Four spin-polarized fermions on Haldane's sphere at 2l = 10 with Gaussian repulsion in graphene's n = 1 level

N = 4 spin-polarized fermions share the 11 orbitals of one Landau level on a sphere, a finite shell with l = 5. That is one flux quantum above the value 2l = 3 N − 3 of Laughlin's ν = 1/3 state. With n_m the number of pairs of angular momentum 2l − m (m odd), and Haldane's pseudopotentials V_m as coefficients,
H = 0.185 n₁ + 0.062 n₃ + 0.018 n₅ + 0.005 n₇ + 0.002 n₉.
These are the rounded values for exp(−r²/2) in graphene's n = 1 level (equal parts of n = 0 and n = 1), with r the chord in magnetic lengths ℓ and radius √(9/2). There is no neutralizing background. Bound the ground-state energy E.

Bounds are rounded outwards (lower ones down, upper ones up), and the certificate's constant down. Gaps come from the printed numbers, and the shares of the excess are rounded to sum to 100%.

The 5 numbers n_m ≥ 0 sum to 6. Spread evenly over the pair states they give 0.5110, the mean energy of all 330 states. The occupations 10000011100 of the L_z orbitals give E ≤ 0.3313. An unrestricted determinant (60 ms) gives E ≤ 0.2973. The best vector in 24 occupation states (10 ms) gives E ≤ 0.2396. Gaps to the best upper bound are given as shares of the 0.2714 gained below that mean.

Minimizing ⟨H⟩ over mean n_m, under conditions that every state obeys, bounds E from below. The rank-k density multipole has the square G_k = 4 + 2 Σ R_k(m) n_m ≥ 0, where the 6j symbol in R_k(m) = 11(−1)^m{5 5 10−m; 5 5 k} makes it a polynomial in x = (10 − m)(11 − m)/60 − 1: R₁ = x, R₂ = (60 x² + x − 20)/39.
With G₁ alone, the minimum 0.2095 has n₃ = 30/13 and n₅ = 48/13, where R₁ ≈ −0.067, −0.500 and G₁ = 0. Dually, with rounded multipliers, every V_m ≥ 0.0687 + 0.1015 R₁, and Σ R_k n_m ≥ −2, so E ≥ 6·0.0687 − 2·0.1015 ≥ 0.2092.
Each row gives the bound, and the multipole that its minimum violates most, both from unrounded n_m.
conditions | E ≥ | gap | worst multipole | time
G_k, k ≤ 1 | 0.2095 | 11% | all ≥ 0 | <1 ms
Onsager's choice, subtracting the potential's own multipole expansion, gives 0.1429 (gap 36%).

A rounded certificate for the full linear program subtracts
0.051 G₁
from H, leaving the constant −0.20400 and pair energies ≥ 0.06880. So E ≥ 6·0.06880 − 0.20400 ≥ 0.2088. The best trial state's excess of 0.0308 over that sits, by unrounded values, in n₇ (35%), G₁ (33%), n₉ (19%) and n₁ (11%), with the other 2% in smaller terms. The unrounded certificate, which isn't printed, proves the stronger 0.2095.

For cubic O, O†O + OO† has no three-body part, so it constrains the n_m too. Its positivity for O = a†a†a† (T1: 11 blocks up to 2×2, 20 ms) gives 0.2152 (gap 9.0%). Adding O = a†a†a (T2: 15 blocks up to 5×5, 40 ms) gives 0.2201 (gap 7.2%). In all, 0.2201 ≤ E ≤ 0.2396, with the lower bound from the run with T2, whose own certificate isn't printed.

The mean n_m at each optimum, and the structure factor from all the unrounded n_m (uncertified):
m | x | spread evenly | linear program | + T1, T2 | best trial
1 | 0.50 | 2.07 | 0 | 0.00 | 0.05
3 | −0.07 | 1.64 | 2.31 | 2.72 | 3.04
5 | −0.50 | 1.20 | 3.69 | 2.68 | 2.12
7 | −0.80 | 0.76 | 0 | 0.58 | 0.61
9 | −0.97 | 0.33 | 0 | 0.02 | 0.19
G_k/4 for k = 1, …, 10, linear program: 0, 0.15, 1.92, 1.00, 0.65, 1.27, 0.65, 0.03, 0.42, 0.89.
+ T1, T2: 0.00, 0.26, 1.68, 1.13, 0.90, 0.90, 0.58, 0.31, 0.43, 0.82.
Best trial: 0.05, 0.30, 1.48, 1.31, 0.92, 0.75, 0.50, 0.39, 0.54, 0.76.

Adding ⟨H⟩ ≤ 0.2396 and extremizing each quantity proves that every ground state has ⟨n₁⟩ ≤ 0.36, 1.74 ≤ ⟨n₃⟩ ≤ 3.47, 4.51 ≤ ⟨G₃⟩ ≤ 7.10 and G₁ ≤ 0.331. As L(L + 1) = 30 G₁, its angular momentum is L ≤ 2, out of a possible 14.